Onsager's bound for Md²²⁺

In atomic units and in the continuum, 79 electrons around a fixed charge 101 have H = Σ (pᵢ²/2 − 101/rᵢ) + Σ 1/rᵢⱼ, with 3081 pairs. Bound the lowest energy E.

Final and intermediate bounds are rounded outwards (lower ones down, upper ones up), with their coefficients rounded in the safe direction. Gaps and percentages come from the printed numbers.

1. Bare shells. The repulsion is positive and can be dropped. The levels −10201/(2n²), with 2n² places each, fill as 2, 8, 18, 32, 19, so E ≥ −(10201/2)·(2 + 8/4 + 18/9 + 32/16 + 19/25) ≥ −44690.

2. Screened shells. Let v = δ/(e^(δr) − 1). Lowering the centrifugal 1/r² to v² + δv makes −101v solvable (Eckart), with levels −(101/n − nδ/2)²/2 for all ℓ < n. Once n²δ ≥ 202 a level counts as 0, which is higher. Their filled sum is at least
S = −(101 − δ/2)² − 4(101/2 − δ)² − 9(101/3 − 3δ/2)² − 16(101/4 − 2δ)² = −40804 + 3030δ − 177δ²/2, if δ ≥ 8.08, which unbinds n = 5 and leaves 19 of the 79 at zero energy.
A cloud with potential Q(1/r − v) turns p²/2 − 101/r into Q/101 of the screened operator plus 1 − Q/101 of the bare one, and each is filled separately.

3. One kernel for everything. The kernel w = 1/r − v has a positive Fourier transform (Mathieu's inequality), and w(0) = δ/2. So the w-energy of 79 unit charges and a central −Q, self-energies included, isn't negative: Σ 1/rᵢⱼ ≥ QΣ w(rᵢ) − (79 + Q²)δ/4. Here and below, the rows show the best Q from a scan of integers, and a few others.
Q = 39: E ≥ (39/101)S − (62/101)·44690 − (79/4 + 1521/4)δ ≥ −43190 + 770δ − 34.18δ², at least −38860 for δ = 11.
Q = 51: E ≥ (51/101)S − (50/101)·44690 − (79/4 + 2601/4)δ ≥ −42730 + 860δ − 44.69δ², at least −38600 for δ = 9.6.
Q = 79: E ≥ (79/101)S − (22/101)·44690 − (79/4 + 6241/4)δ ≥ −41660 + 790δ − 69.23δ², at least −39810 for δ = 8.1.

4. Onsager's inequality. The kernel (1 − e^(−μr))/r < 1/r is positive definite, and completing its square about a potential u(r)/r with u(0) = 0 gives Σ 1/rᵢⱼ ≥ Σ u(rᵢ)/rᵢ − ½∫(u′² + u″²/μ²)dr − 79μ/2. For u = Q(1 − rv) the integral term is Q²(δ + δ³/(5μ²))(15 − π²)/36, and (15 − π²)/36 < 1/7. The best μ/δ is near (4Q²/2765)^(1/3).
Q = 39, μ = 1.3δ: E ≥ (39/101)S − (62/101)·44690 − (1521/7 + 1521/(35·1.3²) + 79·1.3/2)δ ≥ −43190 + 875.6δ − 34.18δ², at least −37590 for δ = 13.
Q = 59, μ = 1.7δ: E ≥ (59/101)S − (42/101)·44690 − (3481/7 + 3481/(35·1.7²) + 79·1.7/2)δ ≥ −42420 + 1171δ − 51.70δ², at least −35800 for δ = 11.
Q = 79, μ = 2.1δ: E ≥ (79/101)S − (22/101)·44690 − (6241/7 + 6241/(35·2.1²) + 79·2.1/2)δ ≥ −41660 + 1355δ − 69.23δ², at least −35030 for δ = 9.8.
Q = 90, μ = 2.3δ: E ≥ (90/101)S − (11/101)·44690 − (8100/7 + 8100/(35·2.3²) + 79·2.3/2)δ ≥ −41230 + 1408δ − 78.87δ², at least −34950 for δ = 8.9.

5. A trial state. For this bound, take the filling 1s² 2p⁶ 2s² 3d¹⁰ 3s² 3p⁶ 4f¹⁴ 4s² 4p⁶ 4d¹⁰ 5g¹⁸ 5s¹, which needn't be the atom's own. Average over determinants and drop exchange. By Newton's theorem each pair repels by at most ⟨1/r⟩ of its later member, so each subshell sees a point charge Z* and can be hydrogenic. Within a nodeless one there is a further factor 1 − C(4n, 2n)/16ⁿ, at most 5/8 for 1s, 0.73 for 2p, 0.78 for 3d, 0.81 for 4f and 0.83 for 5g. Some combination of hydrogenic 1s, 2s, 3s, 4s and 5s is orthogonal to the 1s, 2s, 3s and 4s already chosen, and serves as 5s with energy at most −Z*²/50; likewise for 2s, 3s, 3p, 4s, 4p and 4d.
1s²: Z* = 101 − 5/16 = 100.6875, energy −2·100.6875²/2 ≤ −10137
2p⁶: Z* = 101 − 2 − 2.5·0.73 = 97.175, energy −6·97.175²/8 ≤ −7082
2s²: Z* = 101 − 8 − 0.5 = 92.5, energy −2·92.5²/8 ≤ −2139
3d¹⁰: Z* = 101 − 10 − 4.5·0.78 = 87.49, energy −10·87.49²/18 ≤ −4252
3s²: Z* = 101 − 20 − 0.5 = 80.5, energy −2·80.5²/18 ≤ −720
3p⁶: Z* = 101 − 22 − 2.5 = 76.5, energy −6·76.5²/18 ≤ −1950
4f¹⁴: Z* = 101 − 28 − 6.5·0.81 = 67.735, energy −14·67.735²/32 ≤ −2007
4s²: Z* = 101 − 42 − 0.5 = 58.5, energy −2·58.5²/32 ≤ −213
4p⁶: Z* = 101 − 44 − 2.5 = 54.5, energy −6·54.5²/32 ≤ −556
4d¹⁰: Z* = 101 − 50 − 4.5 = 46.5, energy −10·46.5²/32 ≤ −675
5g¹⁸: Z* = 101 − 60 − 8.5·0.83 = 33.945, energy −18·33.945²/50 ≤ −414
5s¹: Z* = 101 − 78 = 23, energy −23²/50 ≤ −10
The sum is −30155, and rounding up, E ≤ −30150.

Result: −34950 ≤ E ≤ −30150. Relative to the trial state's total binding, 30150, the gaps are 48.2% (no repulsion), 28.0% (Onsager, one kernel) and 15.9% (Onsager). Screening with Q = 90 closes 67.0% of the first gap.

Uncertified slack: at Q = 90 and δ = 8.9 the true one-particle levels are 1s² −4709, 2s² −910, 2p⁶ −904, 3s² −245, 3p⁶ −240, 3d¹⁰ −229, 4s² −57, 4p⁶ −53, 4d¹⁰ −44, 4f¹⁴ −29, 5s² −13, 5p⁶ −11, 5d¹⁰ −7.3, 6s¹ −5.6. They sum to about −22331, against (90/101)S − (11/101)·44690 ≈ −23444, so step 2 loses 1113. A numerical mean field with exchange gives −31870, which is 1720 below the trial bound. That leaves 1967 of the gap 4800 to Onsager's step and that estimate's own error.

Second case. Onsager's bound for Mc³⁶⁺. 79 electrons around a fixed charge 115 have H = Σ (pᵢ²/2 − 115/rᵢ) + Σ 1/rᵢⱼ, with 3081 pairs.

1. Bare shells. The levels −13225/(2n²), with 2n² places each, fill as 2, 8, 18, 32, 19, so E ≥ −(13225/2)·(2 + 8/4 + 18/9 + 32/16 + 19/25) = −115851/2 ≥ −57930.

2. Screened shells. Their filled sum is at least
S = −(115 − δ/2)² − 4(115/2 − δ)² − 9(115/3 − 3δ/2)² − 16(115/4 − 2δ)² = −52900 + 3450δ − 177δ²/2, if δ ≥ 9.2, which unbinds n = 5 and leaves 19 of the 79 at zero energy.

3. Onsager's inequality. The kernel (1 − e^(−μr))/r < 1/r is positive definite, and completing its square about a potential u(r)/r with u(0) = 0 gives Σ 1/rᵢⱼ ≥ Σ u(rᵢ)/rᵢ − ½∫(u′² + u″²/μ²)dr − 79μ/2. The best μ/δ is near (4Q²/2765)^(1/3).
Q = 39, μ = 1.3δ: E ≥ (39/115)S − (76/115)·57930 − (1521/7 + 1521/(35·1.3²) + 79·1.3/2)δ ≥ −56230 + 875.6δ − 30.02δ², at least −49860 for δ = 15.
Q = 59, μ = 1.7δ: E ≥ (59/115)S − (56/115)·57930 − (3481/7 + 3481/(35·1.7²) + 79·1.7/2)δ ≥ −55350 + 1171δ − 45.41δ², at least −47810 for δ = 13.
Q = 79, μ = 2.1δ: E ≥ (79/115)S − (36/115)·57930 − (6241/7 + 6241/(35·2.1²) + 79·2.1/2)δ ≥ −54480 + 1355δ − 60.80δ², at least −46940 for δ = 11.
Q = 91, μ = 2.3δ: E ≥ (91/115)S − (24/115)·57930 − (8281/7 + 8281/(35·2.3²) + 79·2.3/2)δ ≥ −53950 + 1411δ − 70.04δ², at least −46850 for δ = 10.

4. A trial state.
1s²: Z* = 115 − 5/16 = 114.6875, energy −2·114.6875²/2 ≤ −13153
2p⁶: Z* = 115 − 2 − 2.5·0.73 = 111.175, energy −6·111.175²/8 ≤ −9269
2s²: Z* = 115 − 8 − 0.5 = 106.5, energy −2·106.5²/8 ≤ −2835
3d¹⁰: Z* = 115 − 10 − 4.5·0.78 = 101.49, energy −10·101.49²/18 ≤ −5722
3s²: Z* = 115 − 20 − 0.5 = 94.5, energy −2·94.5²/18 ≤ −992
3p⁶: Z* = 115 − 22 − 2.5 = 90.5, energy −6·90.5²/18 ≤ −2730
4f¹⁴: Z* = 115 − 28 − 6.5·0.81 = 81.735, energy −14·81.735²/32 ≤ −2922
4s²: Z* = 115 − 42 − 0.5 = 72.5, energy −2·72.5²/32 ≤ −328
4p⁶: Z* = 115 − 44 − 2.5 = 68.5, energy −6·68.5²/32 ≤ −879
4d¹⁰: Z* = 115 − 50 − 4.5 = 60.5, energy −10·60.5²/32 ≤ −1143
5g¹⁸: Z* = 115 − 60 − 8.5·0.83 = 47.945, energy −18·47.945²/50 ≤ −827
5s¹: Z* = 115 − 78 = 37, energy −37²/50 ≤ −27
The sum is −40827, and rounding up, E ≤ −40820.

Result: −46850 ≤ E ≤ −40820. Relative to the trial state's total binding, 40820, the gaps are 41.9% (no repulsion) and 14.8% (Onsager). Screening with Q = 91 closes 64.8% of the first gap.

Uncertified slack: at Q = 91 and δ = 10 the true one-particle levels are 1s² −6167, 2s² −1238, 2p⁶ −1231, 3s² −368, 3p⁶ −362, 3d¹⁰ −349, 4s² −113, 4p⁶ −108, 4d¹⁰ −97, 4f¹⁴ −80, 5s² −39, 5p⁶ −36, 5d¹⁰ −30, 5f¹ −22. They sum to about −32174, against (91/115)S − (24/115)·57930 ≈ −33653, so step 2 loses 1479. A numerical mean field with exchange gives −43005, which is 2185 below the trial bound. That leaves 2366 of the gap 6030 to Onsager's step and that estimate's own error.